Exactly solvable pieces for the mixed-spin (1/2, 2) Heisenberg model on the two-sublattice square-octagon lattice, J = (1, 1)

Spins 1/2 (A sites) and 2 (B sites) sit on the infinite square-octagon lattice (4.8²). Its 2D cell has eight sites (A1 to A4, B1 to B4), and B3(0,−1) is B3 shifted by (0,−1) cells. Each cell's twelve bonds form two symmetry classes:
class 1, J₁ = 1: A1–B3, A1–B4, A2–B1, A2–B2, A3–B1, A3–B2, A4–B3, A4–B4 (making squares)
class 2, J₂ = 1: A1–B1, A2–B3(0,−1), A3–B4(−1,0), A4–B2(1,1) (making dimers)
H = Σ J Sᵢ·Sⱼ counts each bond once, with ħ = 1. Bound the ground-state energy per site, e.

Decimal bounds are rounded outwards (lower ones down, upper ones up). Gaps and percentages come from the printed numbers.

Let cₖ be the mean of ⟨S·S⟩ over class k. The classes have 1 and 1/2 bonds per site, so e = c₁ + (1/2)c₂. An operator inequality on a small piece, averaged over its symmetry copies, constrains c₁ and c₂ in any state. Minimizing e under such constraints gives a lower bound. A piece's sites are numbered as listed, and a sum of spins shares its letter with its quantum number.

Single bonds allow −3/2 ≤ c₁, c₂ ≤ 1 for spins 1/2 and 2, so e ≥ −9/4, with the optimum c = (−3/2, −3/2).

Stars.
(a) On the three-arm star {A1, B1, B3, B4}, K = S₂+S₃+S₄ and T = S₁+K give S₁·K = (1/2)T(T+1) − (1/2)K(K+1) − 3/8, with minimum −7/2 at (K, T) = (6, 11/2) (next −3 at (5, 9/2), then −5/2 at (4, 7/2)). Its bonds 1–3, 1–4 (class 1) and 1–2 (class 2) give 2c₁ + c₂ ≥ −7/2, which the last optimum's −9/2 violates.
By (a), e = (1/2)(2c₁ + c₂) ≥ −7/4, now at c = (−1, −3/2).

Complete multipartite pieces.
(b) On the square {A1, A4, B3, B4} (opposite corners first), K = S₁+S₂, L = S₃+S₄ and T = K+L give K·L = (1/2)T(T+1) − (1/2)L(L+1) − (1/2)K(K+1), with minimum −5 at (K, L, T) = (1, 4, 3) (next −4 at (1, 3, 2)). Its four bonds of class 1 give 4c₁ ≥ −5, which the last optimum's −4 satisfies.
They gain nothing, as c = (−1, −3/2) still satisfies the one inequality kept for these pieces.

Trial states give upper bounds.
Put B1, B2, B3 and B4 down and A1, A2, A3 and A4 up in every cell. Then 8 of 8 and 4 of 4 bonds are antiparallel, so c = (−1, −1) and e ≤ −3/2 = −1.5.
On each antiparallel bond, with i up and j down, now apply exp(−2iθ SˣᵢSʸⱼ), and write s = sin θ, u = cos θ. These gates commute, and a partner of spin S shortens a site's mean spin by u^(2S). Summing 2S over a site's partners gives m = 12 (A1, A2, A3, A4) and 3 (B1, B2, B3, B4). With g = uᵐ⁻¹, a gated bond's ⟨S·S⟩ is multiplied by gᵢgⱼ + s(gᵢ + gⱼ):
  c₁ = −u¹³ − su² − su¹¹
  c₂ = −u¹³ − su² − su¹¹
At s = 0.14, c ≈ (−1.1421, −1.1421) and e ≤ −1.7131.
Or isolate the squares {A1, A4, B3, B4} and {A2, A3, B1, B2}, repeated in every cell. Rotation-averaged ground states make all other bonds vanish. On {A1, A4, B3, B4}, the levels are those of (b). So e ≤ (−2 × 5)/8 = −5/4 = −1.25.

Each row keeps the pieces above it, except in the last column. Gaps run from the exact fractions above to the −1.7131 of the gated state, relative to its magnitude.
pieces added | inequalities kept for these pieces (the strongest for each left side) | e ≥ | gap | e ≥ from these and single bonds
single bonds | 4 | −2.2500 | 31% | −2.2500
stars | 3 | −1.7500 | 2.2% | −1.7500
complete multipartite pieces | 1 | −1.7500 | 2.2% | −2.0000
The last column also rests on:
  for complete multipartite pieces, e = (1/2)c₂ + (1/4)(4c₁) ≥ −3/4 − 5/4 = −2
Of the inequalities kept in all rows together, two aren't printed above, as no bound in the table needs them.

So −1.7500 ≤ e ≤ −1.7131. With e ≤ −1.7131, the inequalities above force −1.250 ≤ c₁ ≤ −0.963; c₂ ≤ −0.926.

Varying J₂ alone needs no new inequality. The bound is then a broken line:
J₂ | optimal c | e ≥
0 to 1 | (−5/4, −1) | −5/4 − (1/2)J₂
1 to 2 | (−1, −3/2) | −1 − (3/4)J₂